When does the well r²/(1 + r)⁵ first bind in the s wave? Pointwise and averaged bounds

Take H = −∇² − g v(r) (ħ = 1, mass ½) in the continuum in three dimensions, with v(r) = r²/(1 + r)⁵. Bound states with ℓ = 0 appear at g = g₁, g₂, …. Write the radial function at zero energy as f/r, and bound g₁ by iterating from f₀ = 1. Compare the start 1 − 1/(1 + r)², and the case of v multiplied by 1/(1 + r)².

Bounds are rounded outwards (lower ones down, upper ones up), and Temple's parameter ρ is rounded down. Errors and gaps come from the printed numbers.

Let h = Gf be the bounded solution of −h″ = v f with h(0) = 0. G has a positive kernel and eigenvalues 1/gⱼ, so g₁ lies between the extremes of f/Gf for any positive f (Collatz–Wielandt). Put fₙ₊₁ = Gfₙ and y = 1 + r.

v f₀ = 1/y³ − 2/y⁴ + 1/y⁵
f₁ = 1/4 − 1/(2y) + 1/(3y²) − 1/(12y³)
f₀/f₁ has its minimum 1/(1/4) = 4 at r = ∞, and diverges at r = 0. Indeed f₀ − 4f₁ = z(6 − 4z + z²)/3 ≥ 0, with z = 1/y.
v f₁ = 1/(4y³) − 1/y⁴ + 19/(12y⁵) − 5/(4y⁶) + 1/(2y⁷) − 1/(12y⁸)
f₂ = 107/2520 − 1/(8y) + 1/(6y²) − 19/(144y³) + 1/(16y⁴) − 1/(60y⁵) + 1/(504y⁶)
f₁/f₂ has its minimum (1/4)/(107/2520) = 630/107 ≈ 5.8879 at r = ∞, and has its maximum, from the slopes, (1/12)/(1/112) = 28/3 ≈ 9.3333 at r = 0.
v f₂ = 107/(2520y³) − 529/(2520y⁴) + 1157/(2520y⁵) − 85/(144y⁶) + 71/(144y⁷) − 197/(720y⁸) + 493/(5040y⁹) − 13/(630y¹⁰) + 1/(504y¹¹)
f₃ = 5413/846720 − 107/(5040y) + 529/(15120y²) − 1157/(30240y³) + 17/(576y⁴) − 71/(4320y⁵) + 197/(30240y⁶) − 493/(282240y⁷) + 13/(45360y⁸) − 1/(45360y⁹)
f₂/f₃ has its minimum (107/2520)/(5413/846720) = 35952/5413 ≈ 6.6418 at r = ∞, and has its maximum, from the slopes, (1/112)/(437/362880) = 3240/437 ≈ 7.4142 at r = 0. Then f₄ is found in the same way, but not written out.

G is symmetric, so aᵢ₊ⱼ = ∫₀^∞ v fᵢ fⱼ dr depends only on i + j, and each aₖ/aₖ₊₁ is a Rayleigh quotient above g₁.
a₀ = 1/2 − 2/3 + 1/4 = 1/12 ≈ 0.08333333
a₁ = 1/8 − 1/3 + 19/48 − 1/4 + 1/12 − 1/84 = 1/112 ≈ 0.008928571, a₀/a₁ = 28/3 ≈ 9.333333
a₂ = 437/362880 ≈ 0.001204255, a₁/a₂ = 3240/437 ≈ 7.414188
a₃ = 1921/11351340 ≈ 0.0001692311, a₂/a₃ = 437437/61472 ≈ 7.116037
a₄ ≈ 0.000024014135, a₃/a₄ ≈ 7.047146

Temple's inequality needs a number ρ ≤ g₂. Here Tr G = ∫ r v dr = 1/4 = 0.25, so g₁ ≤ a₁/a₂ ≤ 7.415 gives g₂ ≥ 1/(1/4 − 1/7.415) ≥ 8.68. Likewise Tr G² = 113/5040 ≈ 0.022421 gives g₂ ≥ 15.3. With ρ = 15.3, g₁ ≥ (ρaₖ₊₁ − aₖ)/(ρaₖ₊₂ − aₖ₊₁) if the numerator is positive, and k = 0 gives about 0.0532738/0.00949653. The row for fₙ gives the extremes of fₙ₋₁/fₙ, and then Temple's lower and Rayleigh's upper bound from the unrounded moments up to a₂ₙ, each pair with its relative gap.

iterate | least ratio | greatest | gap/g₁ | Temple | Rayleigh | gap/g₁
f₁ | 4.00 | none | open | 5.60 | 7.42 | 26%
f₂ | 5.88 | 9.34 | 49% | 6.988 | 7.048 | 0.85%
f₃ | 6.64 | 7.42 | 11% | 7.0203 | 7.0245 | 0.060%
f₄ | 6.90 | 7.117 | 3.1% | 7.02244 | 7.02277 | 0.0047%

A validated node count gives 7.022620 < g₁ < 7.022621, and g₂ ≈ 25.11. Measured from the middle of that interval, the last step divided the least ratio's error by 3.1 and Rayleigh's by 13. Knowing g₂ ≥ 25.1 would raise Temple's bound at f₂ to 7.0202, and cut its error from 0.49% to 0.034%.

Starting instead from f₀ = 1 − 1/(1 + r)²:
v f₀ = 1/y³ − 2/y⁴ + 2/y⁶ − 1/y⁷
f₁ = 7/30 − 1/(2y) + 1/(3y²) − 1/(10y⁴) + 1/(30y⁵)
f₀/f₁ has its minimum 1/(7/30) = 30/7 ≈ 4.2857 at r = ∞, and has its maximum, from the slopes, 2/(1/15) = 30 at r = 0. Indeed f₀ − (30/7)f₁ = z(1 − z)(15 − 2z − 2z² + z³)/7 ≥ 0, with z = 1/y.
v f₁ = 7/(30y³) − 29/(30y⁴) + 47/(30y⁵) − 7/(6y⁶) + 7/(30y⁷) + 7/(30y⁸) − 1/(6y⁹) + 1/(30y¹⁰)
f₂ = 1459/37800 − 7/(60y) + 29/(180y²) − 47/(360y³) + 7/(120y⁴) − 7/(900y⁵) − 1/(180y⁶) + 1/(336y⁷) − 1/(2160y⁸)
f₁/f₂ has its minimum (7/30)/(1459/37800) = 8820/1459 ≈ 6.0452 at r = ∞, and has its maximum, from the slopes, (1/15)/(17/2160) = 144/17 ≈ 8.4706 at r = 0.
a₀ = 1/2 − 2/3 − 1/4 + 4/5 − 1/6 − 2/7 + 1/8 = 47/840 ≈ 0.05595238
a₁ = 7/60 − 29/90 + 1/3 − 1/25 − 2/9 + 1/5 − 1/20 − 1/45 + 1/60 − 1/330 = 23/3300 ≈ 0.006969697, a₀/a₁ = 2585/322 ≈ 8.027950
a₂ = 5569/5791500 ≈ 0.0009615816, a₁/a₂ = 40365/5569 ≈ 7.248159
So a₁/a₂ gives g₁ ≤ 7.25, an error of 3.2% instead of 5.7%, and f₁/f₂ lies between 6.04 and 8.48, a gap of 35% instead of 49%.

For v multiplied by 1/(1 + r)², from f₀ = 1:
v f₀ = 1/y⁵ − 2/y⁶ + 1/y⁷
f₁ = 1/60 − 1/(12y³) + 1/(10y⁴) − 1/(30y⁵)
f₀/f₁ has its minimum 1/(1/60) = 60 at r = ∞, and diverges at r = 0.
v f₁ = 1/(60y⁵) − 1/(30y⁶) + 1/(60y⁷) − 1/(12y⁸) + 4/(15y⁹) − 19/(60y¹⁰) + 1/(6y¹¹) − 1/(30y¹²)
f₂ = 49/237600 − 1/(720y³) + 1/(600y⁴) − 1/(1800y⁵) + 1/(504y⁶) − 1/(210y⁷) + 19/(4320y⁸) − 1/(540y⁹) + 1/(3300y¹⁰)
f₁/f₂ has its minimum (1/60)/(49/237600) = 3960/49 ≈ 80.816 at r = ∞, and has its maximum, from the slopes, (1/60)/(131/831600) = 13860/131 ≈ 105.80 at r = 0.
a₀ = 1/4 − 2/5 + 1/6 = 1/60 ≈ 0.01666667
a₁ = 1/240 − 1/150 + 1/360 − 1/84 + 1/30 − 19/540 + 1/60 − 1/330 = 131/831600 ≈ 0.0001575277, a₀/a₁ = 13860/131 ≈ 105.8015
a₂ = 1129/648648000 ≈ 1.740543×10⁻⁶, a₁/a₂ = 102180/1129 ≈ 90.50487
a₃ ≈ 1.9631296×10⁻⁸, a₂/a₃ = 144408132/1628755 ≈ 88.66167
a₄ ≈ 2.2221055×10⁻¹⁰, a₃/a₄ ≈ 88.34547
Tr G = 1/60 ≈ 0.016667 and g₁ ≤ a₁/a₂ ≤ 90.51 allow ρ = 177. Temple's quotient at f₂ is about (1.73420×10⁻⁶)/(1.97000×10⁻⁸), so the moments give 88.03 ≤ g₁ ≤ 88.346, while f₁/f₂ lies between 80.8 and 105.9. These gaps are 0.36% and 28% of the node count's g₁ ≈ 88.27.